Weighted Anderson clusters for a spin-(½, 1, 1, 1) Heisenberg branched chain with four sites and two pendant spins per cell

Each cell n ∈ ℤ has spins aₙ, bₙ, cₙ and dₙ of lengths ½, 1, 1 and 1 (ħ = 1), and

H = Σₙ [aₙ·bₙ + aₙ·aₙ₊₁ − bₙ·cₙ − bₙ·dₙ].

Bound the ground-state energy per cell, e, by sharing each coupling among its copies in a finite cluster, equally and then optimally.

Gaps and percentage ranges come from the printed, rounded bounds, and the ranges are rounded outwards (lower ends down, upper ends up).

If the translates of K add up to H, then e is at least K's lowest level. All bounds are verified and rounded outwards. On the consecutive sites a₁, b₁, c₁, d₁, a₂ (written a₁…a₂), equal shares give

K = a₁·b₁ + a₁·a₂ − b₁·c₁ − b₁·d₁.

For total spin 3, with a₁ + b₁, a₁ + b₁ + c₁ and a₁ + b₁ + c₁ + d₁ of lengths (½, 3/2, 5/2), (3/2, 3/2, 5/2), (3/2, 5/2, 5/2) or (3/2, 5/2, 7/2), the matrix is [[−29/12, −8√5/15, −8√105/105, −2√21/21], [−8√5/15, 37/60, 13√21/105, −2√105/105], [−8√105/105, 13√21/105, 17/140, −2√5/35], [−2√21/21, −2√105/105, −2√5/35, −51/28]]. The sectors of K begin at −0.75 for total spin 0 (4 multiplets), −1.633 for 1 (9), −2.535 for 2 (8), −3.120 for 3 (4) and −1.25 for 4 (1). The lowest is a root of 64λ³ + 208λ² − 132λ − 493. So e ≥ −3.120.

On a₁…b₂, equal shares give

K = (1/2) (a₁·b₁ + a₂·b₂) + a₁·a₂ − b₁·c₁ − b₁·d₁.

The lowest sectors of K begin at −2.175 for total spin 1 (21 multiplets), −3.1423 for 2 (21), −3.054 for 3 (13) and −2.822 for 4 (5). So e ≥ −3.143.

The lowest multiplet has ⟨a₁·b₁⟩ = −0.62 and ⟨a₂·b₂⟩ = −0.77. To first order, moving part of a positive coupling to a copy with a higher mean raises the level. Optimizing and rounding gives

K = 0.9 a₁·b₁ + 0.1 a₂·b₂ + a₁·a₂ − b₁·c₁ − b₁·d₁.

The lowest sectors of K begin at −2.400 for total spin 1, −3.112 for 2, −3.077 for 3 and −3.020 for 4. So e ≥ −3.112.

Matrix-product states of bond dimension χ give e ≤ −2.983 (χ = 2), −2.986 (χ = 4), −2.990 (χ = 8), −2.991 (χ = 16) and −2.992 (χ = 32 to 48). For 9 of the 14 clusters tried, picked by their results, the table has the lower bound with equal shares, that level's total spin, and the bound with optimized shares. A gap is the distance to −2.992 as a fraction of |e| ≈ 2.992.

cluster | spins | states | equal shares | total spin | gap | optimized | gap | time
a₁…a₂ | 5 | 108 | −3.120 | 3 | 4.3% | −3.120 | 4.3% | 0.02 s
a₁…b₂ | 6 | 324 | −3.143 | 2 | 5.0% | −3.112 | 4.0% | 0.04 s
a₁…c₂ | 7 | 972 | −3.122 | 1 | 4.3% | −3.112 | 4.0% | 0.1 s
a₁…d₂ | 8 | 2916 | −3.112 | 0 | 4.0% | −3.112 | 4.0% | 0.03 s
b₁…a₃ | 8 | 2916 | −3.156 | degenerate | 5.5% | −3.120 | 4.3% | 0.08 s
c₁…b₃ | 8 | 2916 | −3.143 | degenerate | 5.0% | −3.112 | 4.0% | 0.1 s
d₁…c₃ | 8 | 2916 | −3.122 | degenerate | 4.3% | −3.112 | 4.0% | 0.2 s
a₁…a₃ | 9 | 5832 | −3.056 | ½ | 2.1% | −3.025 | 1.1% | 1 s
a₁…b₃ | 10 | 17496 | −3.077 | ½ | 2.8% | −3.022 | 1.0% | 7 s

So −3.022 ≤ e ≤ −2.992. The lower bound comes from the row a₁…b₃, whose shares are listed below.

On a₁…b₃, the rounded shares below, listed from left to right, prove e ≥ −3.022. At the optimum, some state of the lowest level gives all copies of a term one mean. The means are uncertified.

term | copies' means at equal shares | new shares | common mean at the optimum | trial state
aₙ·bₙ | −0.70, −0.64, −0.90 | 0.06, 0.89, 0.05 | −0.726 | −0.736
aₙ·aₙ₊₁ | −0.40, −0.32 | 0.5, 0.5 | −0.342 | −0.303
bₙ·cₙ | 0.99, 0.99 | −0.02, −0.98 | 0.977 | 0.977
bₙ·dₙ | 0.99, 0.99 | −0.02, −0.98 | 0.977 | 0.977

The classical energy is −2.75, so fluctuations deepen it by 8.8 to 9.9%. Linear spin-wave theory gives −2.9727, above [−3.022, −2.992].

With coupling J on bₙ·cₙ and bₙ·dₙ, the cluster a₁…b₂ has these rounded best shares. The upper bounds use χ ≤ 16.

J | equal-share bound | shares of aₙ·bₙ | e ≥ | e ≤
−0.25 | −1.673 | 0.75, 0.25 | −1.666 | −1.558
−0.5 | −2.156 | 0.75, 0.25 | −2.140 | −2.025
−1.5 | −4.137 | 0.9, 0.1 | −4.097 | −3.973
−2 | −5.133 | 11/12, 1/12 | −5.087 | −4.962